Classical Heisenberg spins on the trellis lattice, with J₁, J₂, J₂′ and J₃

The infinite trellis lattice has sites (0,0), (0,1), repeated with periods (2,0) and (1,2), with metric R² = x² + 3y². Each site has a classical unit vector S in three dimensions, and H = Σ J Sᵢ·Sⱼ, counting each pair once, with couplings labelled by symmetry class.

class | R² | example | pairs per site
1 | 3 | (0,0) to (0,1) | 1/2
2 | 4 | (1,−1) to (0,0) | 1
2′ | 4 | (0,0) to (2,0) | 1
3 | 7 | (0,0) to (2,1) | 1

Bound the ground-state energy per site, E₀, for (J₁, J₂, J₂′, J₃) = (8, −6, −1, −3), (8, 4, −5, −4), (−6, 3, 4, 2) and (4, 2, 3, 1).

Decimal bounds are rounded outwards (lower ones down, upper ones up). Gaps come from the printed bounds.

The Luttinger–Tisza method relaxes |S| = 1 on every site to ⟨|S|²⟩ = 1 on average. The energy is then a quadratic form in Fourier modes, so E₀ ≥ min λ(k), where λ is the lowest eigenvalue of Λ = ½ Σ J e^(ik·r), summed over the separations r from one sublattice to another. Here k·r = ux + vy, and the sublattices are those of (0,0) and (0,1). The nonzero upper entries are
Λ₁₁ = Λ₂₂ = J₂′ cos 2u
Λ₁₂ = (1/2)J₁ e^(iv) + (1/2)J₂(e^(i(u−v)) + e^(i(−u−v))) + (1/2)J₃(e^(i(2u+v)) + e^(i(−2u+v)))

Symmetric points of the zone, with some exact eigenvalues, are:
k₁ = (0°, 0°): (2J₂′ − J₁ − 2J₂ − 2J₃)/2, (J₁ + 2J₂ + 2J₂′ + 2J₃)/2
k₂ = (0°, 90°): (2J₂ + 2J₂′ − J₁ − 2J₃)/2, (J₁ − 2J₂ + 2J₂′ + 2J₃)/2
k₃ = (90°, 45°): (J₁ − 2J₂′ − 2J₃)/2, (2J₃ − J₁ − 2J₂′)/2

For (8, −6, −1, −3), in terms of each class's mean C = ⟨Sᵢ·Sⱼ⟩, the energy per site is E = 4C₁ − 6C₂ − C₂′ − 3C₃ ≥ −14. A squared sum of the spins a, b, c, … of a cluster is never negative, and averaging it over the cluster's symmetry images constrains these means. Brackets give the classes of its pairs. Elaborate squares can do better than simple ones, but are listed only where they match the best bound from λ.
On the equilateral triangle a (1,−1), b (0,0), c (2,0) [ab, ac in class 2; bc in 2′], L₁ = ⟨|2b + 2c − 3a|²⟩ = 17 − 24C₂ + 8C₂′ ≥ 0.
On the rectangle a (0,0), b (2,0), c (0,1), d (2,1) [ac, bd in 1; ab, cd in 2′; ad, bc in 3], ⟨|b + d − a − c|²⟩ = 4 + 4C₁ − 4C₂′ − 4C₃, so L₂ = 1 + C₁ − C₂′ − C₃ ≥ 0. So E + 33/4 = (1/4)L₁ + 3L₂ + (1 + C₁) ≥ 0.
In floating point, λ = −6, −8, −6 at the symmetric points. The least found is −33/4, at k = (41.4°, 90°).
Coplanar spins at azimuth k·r + φ on the site at r (one φ for each sublattice), with k = (41.4°, 90°), φ = (0°, 90°), all at polar angle 90° (as whenever none is given), have C = (−1, 0.75011107, 0.12533323, −0.12533323) and E ≤ −8.2499. So −33/4 ≤ E₀ ≤ −8.2499. Relative to the size of the upper bound, the gaps were 70% (bonds) and 0.0012% (squares, at the level of rounding). The lower bound used only ⟨|S|²⟩ = 1, so it holds for every mode. The uniform mode has eigenvalue −6, so at magnetization M, E ≥ −33/4 + (9/4)M², and a field h ≥ 9/2, which adds −hM, saturates the spins.

For (8, 4, −5, −4), E = 4C₁ + 4C₂ − 5C₂′ − 4C₃ ≥ −17. Better, E + 9 = 4L₂ + 4(1 + C₂) + (1 − C₂′) ≥ 0.
Here λ = −9, −9, −3 at the symmetric points. The least found is −9, at k₁ and k₂.
Collinear spins with k = (0°, 0°), φ = (0°, 180°) have C = (−1, −1, 1, −1) and E = −9. So E₀ = −9. The gaps were 89% (bonds) and 0 (squares).

For (−6, 3, 4, 2), E = −3C₁ + 3C₂ + 4C₂′ + 2C₃ ≥ −12.
On the sites of L₁, L₃ = ⟨|a + b + c|²⟩ = 3 + 4C₂ + 2C₂′ ≥ 0. So E + 39/4 = (3/4)L₃ + 3(1 − C₁) + (5/2)(1 + C₂′) + 2(1 + C₃) ≥ 0.
Here λ = 2, 0, −9 at the symmetric points. The least found is −9.1875, at k = (97.2°, 0°). A grid of N steps along each reciprocal period misses at most B(2π/N)²/8, where B sums bounds on Λ's second derivatives in those phases. With B = 37/4, the grids N = 8, 64, 8192 (refined only where needed, in interval arithmetic) have the least λ = −9, −9.1813, −9.1875, and so prove E₀ ≥ −9.72, −9.1925, −9.1876.
Coplanar spins with k = (97.2°, 0°), φ = (0°, 0°) have C = (1, −0.12533, −0.96858, −0.96858) and E ≤ −9.1874. So −9.1876 ≤ E₀ ≤ −9.1874. The gaps were 31% (bonds), 6.1% (squares) and 0.0022% (Luttinger–Tisza, all from the grid and rounding).

For (4, 2, 3, 1), E = 2C₁ + 2C₂ + 3C₂′ + C₃ ≥ −8.
On the sites of L₁, L₄ = ⟨|a + 2b + 2c|²⟩ = 9 + 8C₂ + 8C₂′ ≥ 0.
On the sites of L₂, ⟨|a + b + c + d|²⟩ = 4 + 4C₁ + 4C₂′ + 4C₃, so L₅ = 1 + C₁ + C₂′ + C₃ ≥ 0. So E + 17/4 = (1/4)L₄ + L₅ + (1 + C₁) ≥ 0.
Here λ = −2, 2, −4 at the symmetric points. The least found is −17/4, at k = (75.5°, 0°).
Coplanar spins with k = (75.5°, 0°), φ = (0°, 180°) have C = (−1, −0.2503800, −0.8746197, 0.8746197) and E ≤ −4.2499. So −17/4 ≤ E₀ ≤ −4.2499. The gaps were 88% (bonds) and 0.0024% (squares, at the level of rounding).